Bounds on the lowest ²E′ and ⁴A₂′ levels of HeH₃²⁺ (centred triangle, R = 1.5 bohr)

Three electrons move in the continuum around fixed nuclei: H(1), H(2) and H(3) form an equilateral triangle, at a distance R from He at its centre, where R = 1.5. In atomic units Ĥ = h₁ + h₂ + h₃ + 1/r₁₂ + 1/r₁₃ + 1/r₂₃, with h = −∇²/2 − 2/r_He − 1/r_H(1) − 1/r_H(2) − 1/r_H(3). Energies omit the nuclear repulsion, 3·2/1.5 + 3·1/2.598 ≈ 5.155. The point group is D3h, with He at (0, 0, 0), H(1) at (1.50, 0, 0), H(2) at (−0.75, 1.30, 0) and H(3) at (−0.75, −1.30, 0). In each of the sectors ²E′ (transforming like x) and ⁴A₂′ (transforming like y(3x² − y²)), the levels are E₀ ≤ E₁ ≤ …, with each multiplet counted once. Enclose E₀.

Bounds are rounded outwards (lower ones and ρ down, upper ones up). Percentage gaps come from the printed numbers.

The simplest bound unites the centres. With the hydrogen-like g_A = −∇²/2 − 5/r_A, h = (2/5)g_He + (1/5)g_H(1) + (1/5)g_H(2) + (1/5)g_H(3), so dropping the repulsion and filling each g's shells gives at least −28.125 for doublets (1s² 2s) and −18.75 for quartets (1s 2s 2p). The states of h below −0.58 are counted by the eigenvalues above 1 of its Birman–Schwinger kernel. Expanding that in 2024 Sturmians, with a bound on the rest, shows that eigenvalue number 31 is at most 0.957, so there are only 30: 7×a₁′ + 6×e′ + 4×a₂″ + 3×e″ + a₂′. Gaussian orbitals |i⟩ approximate those, and 4×a₁′ + a₂′ + 2×e′ + e″ + 2×a₂″ more allow for correlation. Bounds on their residuals prove h ≥ Σ eᵢ|i⟩⟨i| − 0.58(1 − P), where P projects on all 43. These are the main ones used below, with their radius about the centre of charge, their mean inverse distance from each kind of centre (which shows where they sit) and their e:

orbital | √⟨r²⟩ | ⟨1/r_He⟩ | ⟨1/r_H(1)⟩ | e
1a₁′ | 0.845 | 2.01 | 0.68 | −4.003
1e′ | 1.67 | 0.74 | 0.73 | −2.352
2a₁′ | 2.00 | 0.91 | 0.63 | −1.988
1a₂″ | 1.76 | 0.73 | 0.52 | −1.914
2e′ | 2.3 | 0.52 | 0.52 | −1.404
1e″ | 2.7 | 0.45 | 0.42 | −1.218
3e′ | 3.4 | 0.42 | 0.37 | −1.119
1a₂′ | 3.6 | 0.33 | 0.34 | −0.821
4e′ | 4.4 | 0.30 | 0.30 | −0.782

Without repulsion a configuration has its bare energy, the sum of its e. Bazley's projection restores part of the repulsion: by Cauchy–Schwarz, 1/r₁₂ is at least the operator that is (Q r₁₂ Q)⁻¹ on a set Q of orbital pairs and 0 elsewhere. One use of it is to split Ĥ into pairs, as half the sum of hᵢ + hⱼ + 2/rᵢⱼ. Each term is then above −5.231 (³E′) as a triplet and −6.034 (¹A₁′) as a singlet. That gives (3/4)(−5.231 − 6.034) ≥ −8.449 for doublets, which have on average 3/2 pairs of each kind, and (3/2)(−5.231) ≥ −7.847 for quartets, whose three pairs are all triplets. With the three projected repulsions kept together, a state with an electron outside P is only known to lie above the other two electrons' bound plus that electron's −0.58. That is a ceiling on the bounds, at −6.937 − 0.58 = −7.517 for doublets and −5.771 − 0.58 = −6.351 for quartets. With all pairs in Q, the sectors with the lowest bounds are:

sector | lowest configuration | bare | configurations | E₀ ≥
²E′ | (1a₁′)² 1e′ | −4.003 − 4.003 − 2.352 = −10.358 | 4584 | −8.134
²A₁′ | (1a₁′)² 2a₁′ | −4.003 − 4.003 − 1.988 = −9.994 | 2600 | −7.865
²A₂″ | (1a₁′)² 1a₂″ | −4.003 − 4.003 − 1.914 = −9.920 | 2408 | −7.764
²E″ | (1a₁′)² 1e″ | −4.003 − 4.003 − 1.218 = −9.224 | 4212 | ceiling
²A₂′ | (1a₁′)² 1a₂′ | −4.003 − 4.003 − 0.821 = −8.827 | 2036 | ceiling
⁴A₂′ | 1a₁′ (1e′)² | −4.003 − 2.352 − 2.352 = −8.707 | 1010 | −7.117
⁴E′ | 1a₁′ 1e′ 2a₁′ | −4.003 − 2.352 − 1.988 = −8.343 | 2090 | −6.853
⁴E″ | 1a₁′ 1e′ 1a₂″ | −4.003 − 2.352 − 1.914 = −8.269 | 2008 | −6.693
⁴A₂″ | 1a₁′ 2a₁′ 1a₂″ | −4.003 − 1.988 − 1.914 = −7.905 | 1092 | −6.435
⁴A₁′ | 1a₁′ 1e′ 2e′ | −4.003 − 2.352 − 1.404 = −7.759 | 1103 | −6.413

The next bare energies in ²E′ are (1a₁′)² 2e′ at −9.410, (1a₁′)² 3e′ at −9.125 and (1a₁′)² 4e′ at −8.788. The next bare energies in ⁴A₂′ are 1a₁′ 1e′ 2e′ at −7.759, 1a₁′ 1e′ 3e′ at −7.474 and 1a₁′ 1e′ 4e′ at −7.137. With Q limited to pairs of the lowest orbitals (42 s in all), the ceiling and the first two levels' bounds are:

orbitals | ²E′ ceiling | E₀ ≥ | E₁ ≥ | ⁴A₂′ ceiling | E₀ ≥ | E₁ ≥
3 | −7.643 | −8.468 | −8.300 | −6.572 | −7.225 | −7.212
4 | −7.599 | −8.424 | −8.261 | −6.498 | −7.214 | −7.196
5 | −7.596 | −8.421 | −8.258 | −6.389 | −7.214 | −7.196
8 | −7.595 | −8.248 | −8.135 | −6.386 | −7.182 | −6.926
13 | −7.590 | −8.231 | −7.793 | −6.374 | −7.162 | −6.577
18 | −7.582 | −8.223 | −7.753 | −6.372 | −7.159 | −6.543
30 | −7.577 | −8.213 | ceiling | −6.368 | −7.152 | −6.405
37 | −7.570 | −8.200 | ceiling | −6.366 | −7.142 | −6.393
43 | −7.517 | −8.134 | ceiling | −6.351 | −7.117 | −6.376

For a normalized ψ of K symmetrized correlated Gaussians, λ = ⟨Ĥ⟩ is an upper bound and r = (Ĥ − λ)ψ is the residual. If λ < ρ ≤ E₁, then (Ĥ − E₀)(Ĥ − ρ) ≥ 0, which gives Temple's E₀ ≥ λ − ‖r‖²/(ρ − λ). Even with half its kinetic energy, h is certified to stay above −6.4. So with T the electrons' kinetic energy and any s > 0, Ĥ + c ≥ (T + s)/2 for c = 19.2 + s/2. Dividing the product by Ĥ + c discounts the residual's short wavelengths, and gives the weighted bound E₀ ≥ λ − μ(ρ + c)/(ρ − λ) for a certified μ ≥ 2⟨r|(T + s)⁻¹|r⟩. Both norms are rounded up far enough to cover the rounding of λ.

²E′ has ρ = −7.517, s = 5 and c = 21.7:

K | λ | ‖r‖² | μ | Temple's bound | weighted bound | seconds
2 | −7.827 | 7.71 | 0.289 | −32.7 | −21.050 | 0.4
4 | −7.951 | 5.63 | 0.136 | −21.0 | −12.396 | 0.8
8 | −8.004 | 5.03 | 0.0836 | −18.4 | −10.439 | 2.0
16 | −8.042 | 3.09 | 0.0289 | −13.93 | −8.823 | 5.4
32 | −8.055 | 1.65 | 0.00989 | −11.13 | −8.316 | 19
64 | −8.0599 | 1.03 | 0.00261 | −9.96 | −8.1281 | 70
128 | −8.0609 | 0.535 | 0.000726 | −9.045 | −8.0799 | 290

In the last row ρ − λ = 0.5439, so the weighted bound subtracts 0.000726·14.183/0.5439 ≤ 0.0190.

⁴A₂′ has ρ = −6.376, s = 5 and c = 21.7:

K | λ | ‖r‖² | μ | Temple's bound | weighted bound | seconds
2 | −6.936 | 5.15 | 0.204 | −16.14 | −12.519 | 0.4
4 | −7.042 | 3.82 | 0.0804 | −12.78 | −8.892 | 0.9
8 | −7.079 | 2.42 | 0.0285 | −10.53 | −7.701 | 2.3
16 | −7.092 | 1.49 | 0.00937 | −9.18 | −7.293 | 5.7
32 | −7.0959 | 0.891 | 0.00267 | −8.34 | −7.1528 | 19
64 | −7.0971 | 0.391 | 0.000618 | −7.640 | −7.1103 | 72
128 | −7.09736 | 0.246 | 0.000135 | −7.439 | −7.10023 | 320

In the last row ρ − λ = 0.72136, so the weighted bound subtracts 0.000135·15.324/0.72136 ≤ 0.00287.

Here are the lower bounds together. In brackets is each one's gap to the best upper bound, relative to the ionization energy (the ion's ground energy, from a separate trial function, less this level's upper bound: −6.877 + 8.060 = 1.183 for ²E′) and the mean electron repulsion (1.493 for ⁴A₂′).

method | ²E′ | ⁴A₂′
united centres | −28.125 (1696%) | −18.75 (780%)
bare | −10.358 (194%) | −8.707 (108%)
pairs | −8.449 (33%) | −7.847 (50%)
Bazley, 43 orbitals | −8.134 (6.2%) | −7.117 (1.3%)
Temple | −9.045 (83%) | −7.439 (23%)
weighted | −8.0799 (1.6%) | −7.10023 (0.19%)
E₀ ∈ | [−8.0799, −8.0609] | [−7.10023, −7.09736]

⁴A₂′ − ²E′ is in [0.96067, 0.98254], and the first row whose bound on ⁴A₂′ proves that order is "pairs". Adding at least 5.154 for the centres puts ²E′ above −2.926, at least 0.421 above separated ground-state He + H + H⁺ + H⁺ (at most −(2 − 5/16)² − 1/2 ≤ −3.347, by a screened 1s² trial function). Adding at least 5.154 for the centres puts ⁴A₂′ above −1.947, at least 1.053 above separated ground-state He⁺ + H + H + H⁺ (−2 − 1/2 − 1/2 = −3). The lowest doublet is ²E′, as the same methods give ²A₁′ ≥ −7.865, ²A₂″ ≥ −7.764 and at least −7.517 in every other sector. The lowest quartet is ⁴A₂′, as the same methods give ⁴E′ ≥ −6.853, ⁴E″ ≥ −6.693, ⁴A₂″ ≥ −6.435 and at least −6.413 in every other sector. The last trial functions have these means, which are not bounds (Σ runs over the electrons or their pairs, and equivalent centres are averaged):

state | kinetic energy | r₁₂ | Σ1/rᵢⱼ | Σ1/r_He | Σ1/r_H(1)
²E′ | 3.964 | 1.94 | 2.021 | 3.989 | 2.023
⁴A₂′ | 3.939 | 2.33 | 1.493 | 3.153 | 2.075